⁵⁴Ca in the f7/2–p3/2–p1/2–f5/2 shell model with a contact force, spin 0

⁵⁴Ca is modelled as 14 neutrons outside an inert ⁴⁰Ca core, in the finite basis of the orbits 0f7/2, 1p3/2, 1p1/2 and 0f5/2 at ε = 0, 2.1, 4 and 6.5 MeV. They interact only through the contact force −C b³ δ(r₁ − r₂), for oscillator orbitals of length b, with C = 50 MeV. Bound E, the lowest of the 137 levels with spin I = 0.

Bounds are rounded outwards (lower ones down, upper ones up). Gaps come from the printed numbers, and each set of other percentages is rounded to sum to 100%, counting any unlisted rest.

Some diagonal elements of the interaction V, in MeV:
p3/2–p3/2, J = 0, 2: −1.80, −0.36
p3/2–p1/2, J = 1, 2: 0, −0.72
p3/2–f5/2, J = 1…4: 0, −0.12, 0, −0.39
p1/2–p1/2, J = 0: −0.90
p1/2–f5/2, J = 2, 3: −0.41, 0
f5/2–f5/2, J = 0, 2, 4: −1.82, −0.42, −0.17
Between J = 0 pairs in f7/2, p3/2, p1/2, f5/2, V ≈ [−2.43, −0.97, −0.68, −2.11; −0.97, −1.80, −1.27, −0.84; −0.68, −1.27, −0.90, −0.59; −2.11, −0.84, −0.59, −1.82].

Average over all determinants of (f7/2)⁸ (p3/2)⁴ (p1/2)². Pair counts times means of the unrounded V are 28·(−0.34743) for f7/2–f7/2, 32·(−0.17114) for f7/2–p3/2, 16·(−0.17114) for f7/2–p1/2, 6·(−0.60021) for p3/2–p3/2, 8·(−0.45016) for p3/2–p1/2 and 1·(−0.90032) for p1/2–p1/2. With Σε = 16.4, this centroid, taken without regard to spin, is −9.65.

H is the sum over 91 pairs of V + (ε₁ + ε₂)/13, whose lowest eigenvalues are at least −4.837 (J = 0), −1.699 (J = 2), −1.348 (J = 0), −0.969 (J = 4), −0.643 (J = 2) and −0.609 (J = 6). So E ≥ 91·(−4.837) ≥ −440.17. By Yang's bound one pair state holds at most 14·8/(2·20) = 14/5 pairs, so filling the multiplets gives E ≥ (14/5)·(−4.837) + 14·(−1.699) + (14/5)·(−1.348) + (126/5)·(−0.969) + 14·(−0.643) + (161/5)·(−0.609) ≥ −94.14.

Minimizing ⟨H⟩ over two-body density matrices that obey necessary conditions gives a lower bound. Coupled to good angular momentum, the matrix has 94 entries, with ⟨I²⟩ = 0. D, Q and G require ⟨O†O⟩ ≥ 0 for O = aa, a†a† and a†a, and T1 and T2 require ⟨O†O + OO†⟩ ≥ 0 for a†a†a† and a†a†a, in blocks labelled by the rank of O. Where a row's optimum clearly violates a block not yet imposed, one is named.
conditions | blocks, largest size | E ≥ | gap | violated eigenvalue | time
D | 7, 8 | −262.7179 | 4820% | G(1): −12 | 20 ms
DQ | 14, 8 | −40.3796 | 569% | G(1): −1.9 | 30 ms
DG | 15, 13 | −11.3082 | 13% | Q(0): −0.18 | 80 ms
DQG | 22, 13 | −10.7711 | 2.9% | T2(1/2): −0.015 | 0.1 s
+T1 | 31, 28 | −10.7618 | 2.7% | T2(5/2): −0.0079 | 0.3 s
+T2 | 41, 89 | −10.6250 | 0.13% | – | 4 s
From above, seniority 0 (15 states, 9 ms) gives −10.4664 and diagonalization (3,952 states, 0.3 s) gives −10.6184. So −10.6250 ≤ E ≤ −10.6184 MeV, with the lower bound from the +T2 row, whose own certificate isn't printed. Gaps to that upper bound are shares of 5.23 MeV, the depth of V's lowest eigenvalue.

In the trial state, the DQG certificate's squares make up its gap of 0.1527 MeV (G 58%, Q 40%, D 2%). Of its 8 G blocks, these matter most. Listed, from unrounded values, are the lowest eigenvalue at the DQ optimum, the MeV lost if the block is dropped, its squares' value in the trial state, and the main transitions in its leading square (where that is well determined).
block | eigenvalue | loss | value | transitions
(1) | −1.88 | 1.4 | 0.02 | –
(3) | −1.32 | 0.23 | 0.03 | 36% f7/2→f7/2, 18% p1/2→f7/2, 12% p3/2→f7/2
(2) | −1.34 | 0.087 | 0.02 | 56% f5/2→f7/2, 13% f5/2→p3/2, 11% p3/2→f7/2
(4) | −0.94 | 0.014 | 0.003 | 92% f5/2→f7/2, 7% f5/2→p3/2
(5) | −0.90 | 0.0089 | 0.01 | 42% f7/2→f7/2, 27% p3/2→f7/2, 21% f7/2→p3/2

The orbits' occupations (uncertified), and the number of pairs in the fullest J = 0 state:
optimum | f7/2 | p3/2 | p1/2 | f5/2 | pairs
DQ | 6.46 | 3.03 | 1.06 | 3.45 | 10.44
DQG | 7.86 | 3.91 | 1.90 | 0.33 | 1.21
+T1 | 7.86 | 3.91 | 1.89 | 0.33 | 1.22
+T2 | 7.88 | 3.93 | 1.90 | 0.29 | 1.20
seniority 0 | 7.88 | 3.93 | 1.90 | 0.30 | 1.23
diagonalization | 7.88 | 3.93 | 1.90 | 0.29 | 1.20

The lowest level of each of these spins, with the same H, has these two lower bounds and upper bound:
I | DQG | +T2 | E ≤
0 | −10.78 | −10.63 | −10.61
2 | −10.30 | −10.00 | −7.26
4 | −9.04 | −8.36 | −5.26
6 | −6.94 | −5.73 | −3.64
8 | −3.99 | −2.09 | 0.01
10 | −0.16 | 2.57 | 3.24
Above the I = 0 level, I = 2 lies at 0.61 to 3.37, I = 4 lies at 2.25 to 5.37 and I = 6 lies at 4.88 to 6.99 MeV, and I = 8 and 10 lie above it too.